Testing a bound from the variance for a hindered plane rotor

(a) A plane rotor has H = −d²/dθ² + V with V = −4 cos 2θ − (1/4) cos 4θ, on 2π-periodic functions and in units of its rotational constant. E₀ is its lowest energy among states odd in θ. Writing ψ = f(θ) sin θ turns H into −∇² + V on f, where ∇²f = f″ + 2f′ cot θ, with weight sin²θ, and V gains the constant 1. With c = cos θ ∈ [−1, 1] and the constant 1 included, V = −2c⁴ − 6c² + 19/4. The state f = 1 − c²/4 has mean energy η and variance σ². Let C = η − σ²/8, which is Temple's formula with the free problem's first spacing among states even in c. Prove or refute the claim E₀ ≥ C.
(b) As in (a), with V = −4 cos 2θ − 2 cos 4θ (which becomes −16c⁴ + 8c² + 3).

Bounds are rounded outwards (lower ones down, upper ones up), energy variances are rounded up, and in the proof C is rounded towards E₀. Gaps and percentages come from the rounded numbers as printed.

(a) For f = 1 − c²/4, (H − 3)f = c⁶/2 − c⁴/2 − 135c²/16 + 9/4. Averaging over the normalized measure, ⟨cⁿ⁺²⟩/⟨cⁿ⟩ = (n + 1)/(n + 4) and odd moments vanish, so ⟨c²⟩ = 1/4, ⟨c⁴⟩ = 1/8, ⟨c⁶⟩ = 5/64, ⟨c⁸⟩ = 7/128, ⟨c¹⁰⟩ = 21/512 and ⟨c¹²⟩ = 33/1024. Then
  ‖f‖² = ⟨c⁴/16 − c²/2 + 1⟩ = 1/128 − 1/8 + 1 = 113/128
  (f, (H − 3)f) = ⟨−c⁸/8 + 5c⁶/8 + 103c⁴/64 − 9c² + 9/4⟩ = −7/1024 + 25/512 + 103/512 − 9/4 + 9/4 = 249/1024
  ‖(H − 3)f‖² = ⟨c¹²/4 − c¹⁰/2 − 131c⁸/16 + 171c⁶/16 + 17649c⁴/256 − 1215c²/32 + 81/16⟩ = 33/4096 − 21/1024 − 917/2048 + 855/1024 + 17649/2048 − 1215/128 + 81/16 = 18689/4096
so η = 3 + (249/1024)/(113/128) = 2961/904 and σ² = (18689/4096)/(113/128) − (249/904)² < 5.1. Exactly, σ² = 4161713/817216, so C = 2961/904 − (4161713/817216)/8 > 2.638. Temple's inequality would need a proof that the rest of the spectrum among states even in c lies above 2961/904 + 8 = 10193/904.

Take f = 1 + 2c², so that f′ = −4c sin θ. Averaging over the normalized measure, ⟨cⁿ⁺²⟩/⟨cⁿ⟩ = (n + 1)/(n + 4) and odd moments vanish, so ⟨c²⟩ = 1/4, ⟨c⁴⟩ = 1/8, ⟨c⁶⟩ = 5/64 and ⟨c⁸⟩ = 7/128. Then
  norm = ⟨4c⁴ + 4c² + 1⟩ = 1/2 + 1 + 1 = 5/2
  kinetic = ⟨−16c⁴ + 16c²⟩ = −2 + 4 = 2
  potential = ⟨−8c⁸ − 32c⁶ − 7c⁴ + 13c² + 19/4⟩ = −7/16 − 5/2 − 7/8 + 13/4 + 19/4 = 67/16
and E₀ ≤ (2 + 67/16)/(5/2) = 99/40 = 2.475. That is less than C, so the claim is false.

A valid lower bound. For real W(θ), integrating ‖f′ + Wf‖² by parts gives H = A†A + U, with A = d/dθ + W and U = V + div W − W², where div W = W′ + 2W cot θ. As A†A ≥ 0, E₀ ≥ inf U, and a number lies under U if the difference can be written with no negative term. With W = (bc³ + ac) sin θ, U = b²c⁸ + (2ab − b²)c⁶ + (a² − 2ab + 6b − 2)c⁴ + (−a² + 4a − 3b − 6)c² + 19/4 − a, and inf U is largest near a = 2.21 and b = −0.332. For W = (111c/50 − 17c³/50) sin θ,
  div W = −51c⁴/25 + 99c²/10 − 111/50 and W² = −289c⁸/2500 + 4063c⁶/2500 − 3219c⁴/500 + 12321c²/2500
  U = 289c⁸/2500 − 4063c⁶/2500 + 1199c⁴/500 − 2571c²/2500 + 253/100
  U − 239/100 = (1 − c²)[(c² − 1/3)²(45083/37050 − 289c²/2500) + (66603/308750)(c² − 200/1341)²] ≥ 0
so E₀ ≥ 239/100 = 2.39.

So 2.390 ≤ E₀ ≤ 2.475, a gap of 1.3% of the height above the bottom of the well (6.69). Numerically (uncertified) E₀ ≈ 2.4416. On the same scale the lower bound misses it by 0.77%, and the upper by 0.50%. C ≈ 2.6389 lies above the numerical E₀ by 2.9% of that scale. The next level among states even in c is near 9.31, against η ≈ 3.28.

(b) For f = 1 − c²/4, (H − 3)f = 4c⁶ − 18c⁴ + 6c² + 1/2. Averaging over the normalized measure, ⟨cⁿ⁺²⟩/⟨cⁿ⟩ = (n + 1)/(n + 4) and odd moments vanish, so ⟨c²⟩ = 1/4, ⟨c⁴⟩ = 1/8, ⟨c⁶⟩ = 5/64, ⟨c⁸⟩ = 7/128, ⟨c¹⁰⟩ = 21/512 and ⟨c¹²⟩ = 33/1024. Then
  ‖f‖² = ⟨c⁴/16 − c²/2 + 1⟩ = 1/128 − 1/8 + 1 = 113/128
  (f, (H − 3)f) = ⟨−c⁸ + 17c⁶/2 − 39c⁴/2 + 47c²/8 + 1/2⟩ = −7/128 + 85/128 − 39/16 + 47/32 + 1/2 = 9/64
  ‖(H − 3)f‖² = ⟨16c¹² − 144c¹⁰ + 372c⁸ − 212c⁶ + 18c⁴ + 6c² + 1/4⟩ = 33/64 − 189/32 + 651/32 − 265/16 + 9/4 + 3/2 + 1/4 = 153/64
so η = 3 + (9/64)/(113/128) = 357/113 and σ² = (153/64)/(113/128) − (18/113)² < 2.69. Exactly, σ² = 34254/12769, so C = 357/113 − (34254/12769)/8 > 2.8239. Temple's inequality would need a proof that the rest of the spectrum among states even in c lies above 357/113 + 8 = 1261/113.

Take f = 1 + c⁴, so that f′ = −4c³ sin θ. Averaging over the normalized measure, ⟨cⁿ⁺²⟩/⟨cⁿ⟩ = (n + 1)/(n + 4) and odd moments vanish, so ⟨c²⟩ = 1/4, ⟨c⁴⟩ = 1/8, ⟨c⁶⟩ = 5/64, ⟨c⁸⟩ = 7/128, ⟨c¹⁰⟩ = 21/512 and ⟨c¹²⟩ = 33/1024. Then
  norm = ⟨c⁸ + 2c⁴ + 1⟩ = 7/128 + 1/4 + 1 = 167/128
  kinetic = ⟨−16c⁸ + 16c⁶⟩ = −7/8 + 5/4 = 3/8
  potential = ⟨−16c¹² + 8c¹⁰ − 29c⁸ + 16c⁶ − 10c⁴ + 8c² + 3⟩ = −33/64 + 21/64 − 203/128 + 5/4 − 5/4 + 2 + 3 = 413/128
and E₀ ≤ (3/8 + 413/128)/(167/128) = 461/167 < 2.7605. That is less than C, so the claim is false.

A valid lower bound. With W = (bc³ + ac) sin θ, U = b²c⁸ + (2ab − b²)c⁶ + (a² − 2ab + 6b − 16)c⁴ + (−a² + 4a − 3b + 8)c² + 3 − a, and inf U is largest near a = 0.395 and b = 2.56. For W = (13c³/5 + 2c/5) sin θ,
  div W = 78c⁴/5 − 31c²/5 − 2/5 and W² = −169c⁸/25 + 117c⁶/25 + 48c⁴/25 + 4c²/25
  U = 169c⁸/25 − 117c⁶/25 − 58c⁴/25 + 41c²/25 + 13/5
  U − 13/5 = 169c⁸/25 − 117c⁶/25 − 58c⁴/25 + 41c²/25 = c²(c² − 2/3)²(169c²/25 + 1/3) + 4c²(c² − 61/100)² + 233c²/67500 ≥ 0
so E₀ ≥ 13/5 = 2.6.

So 2.6000 ≤ E₀ ≤ 2.7605, a gap of 1.8% of the height above the bottom of the well (8.76). Numerically (uncertified) E₀ ≈ 2.75705. On the same scale the lower bound misses it by 1.8%, and the upper by 0.039%. C ≈ 2.82397 lies above the numerical E₀ by 0.76% of that scale. The next level among states even in c is near 8.92, against η ≈ 3.16.